Sum-rule bounds on the polarizability of difluorine

Difluorine, F₂, has a bond of 1.40 Å along z. Ĥ is the Coulomb Hamiltonian of 10 electrons (8 more are frozen) in 10 orbitals: 1πu⁴ 3σg² 1πg⁴ of Hartree–Fock (RHF) in aug-cc-pVDZ, and the 5 virtual combinations spanning their coupled response to an electric field along x. Its rounded integrals define a finite-basis problem, not the continuum one. Energies are in Eh, with totals counted from E(RHF) = −198.700 Eh. The Fock levels are 1πu −0.817, 3σg −0.762, 1πg −0.667, v₁ 0.500, v₂ 0.734, v₃ 1.012, v₄ 1.192 and v₅ 1.505. Percentages are uncertified weights of vectors in excitations i → a of the RHF determinant (only the largest are listed).

ψ is the lowest of 2528 ¹Ag states (in D₂h). An excited state n, at ω above it, has strength s = |⟨n|X|ψ⟩|², where X sums the electrons' coordinates. Bound α_xx = 2Σs/ω in atomic units, from the sums m_k = Σsωᵏ, which are expectation values in ψ, and a sharp floor under ω. Bounds are rounded outwards. Widths are taken from the printed bounds; other table entries, intermediate steps and diagnostics use unrounded values.

X takes ψ into 2428 excited ¹B₃u states, as 29% 1πu → v₁, 22% 1πg → v₂ and 18% 1πu → v₄. The lowest (79% 1πu → v₁) has ω ≥ Δ = 0.954. Both ψ and Δ come from an untimed diagonalization, and are then verified. The sums are m₀ = 2.90345, m₁ = 3.91334, m₂ = 5.60383 and m₃ = 8.43039. Putting every ω at Δ gives Unsöld's α_xx ≤ 2m₀/Δ = 5.8069/0.954 ≈ 6.09. The mean is a₁ = m₁/m₀ = 1.3478, so by convexity α_xx ≥ 5.8069/1.3478 ≈ 4.30. With the variance b₁² = m₂/m₀ − a₁² ≈ 0.1134, the worst case is a 2×2 matrix with elements a₁, b₁ and a* that has one level at Δ. That needs a* = 0.954 + 0.1134/(1.3478 − 0.954) ≈ 1.242, so α_xx ≤ 5.8069/(1.3478 − 0.1134/1.242) ≈ 4.63. From m₃ the true element is a₂ ≈ 1.316, and 5.8069/(1.3478 − 0.1134/1.316) ≈ 4.602 is a lower bound again. In general the sums through m_2k fix k Lanczos steps, and α_xx = 2m₀/(a₁ − b₁²/(a₂ − b₂²/…)). As the derivatives of 1/ω alternate in sign, this is too low when cut off after a_k (Gauss), and too high when closed by the a* that puts a pole at Δ (Radau):
k | a_k | b_k | a* | α_xx ≥ | ≤ | width/middle
1 | 1.348 | 0.3368 | 1.242 | 4.30 | 4.63 | 7.4%
2 | 1.316 | 0.3042 | 2.200 | 4.602 | 4.614 | 0.26%
3 | 3.348 | 1.349 | 2.539 | 4.6093 | 4.6113 | 0.043%
4 | 3.320 | 1.097 | 2.495 | 4.61074 | 4.61103 | 0.0063%

The 4 steps take 14 ms. At k = 2, Gauss puts the rounded strengths 1.384 at 0.995 and 1.520 at 1.669, and Radau 1.186 at 0.954, 1.679 at 1.604 and 0.038 at 2.306. The uncertified spectrum's main lines are 1.13 at 0.955 (79% 1πu → v₁), 0.222 at 1.403 (93% 3σg → v₃) and 1.24 at 1.621 (85% 1πu → v₄). Radau's pole at Δ gives 54% of its bound, and the real level 51% of α_xx. The upper side has 20% of the unrounded slack. The oscillator strengths sum to 2m₁ = 7.83, against 10 active electrons.

For comparison, coupled Hartree–Fock with all electrons and all of aug-cc-pVDZ gives α_xx = 4.84 (uncertified). At a frequency ν < 0.954, 2/ω becomes 1/(ω − ν) + 1/(ω + ν). At k = 4, the ν² coefficient of α_xx lies in [3.5305, 3.5352], and α_xx(ν) in:
ν | k = 1 | k = 2 | k = 4
0.29 | [4.51, 4.95] | [4.917, 4.938] | [4.93285, 4.93370]
0.57 | [5.24, 6.34] | [6.202, 6.298] | [6.2741, 6.2821]
0.86 | [7.26, 16.56] | [13.4, 16.3] | [15.39, 16.00]

Changing F–F from 1.40 Å, with new orbitals:
F–F | Δ | m₀ | a₁ | b₁ | α_xx at k = 1 | at k = 4
1.20 Å | 0.977 | 2.780 | 1.343 | 0.331 | [4.14, 4.43] | [4.40563, 4.40609]
1.60 Å | 0.904 | 2.949 | 1.342 | 0.365 | [4.39, 4.79] | [4.78236, 4.78256]

So α_xx rises at each step from 1.20 Å to 1.60 Å.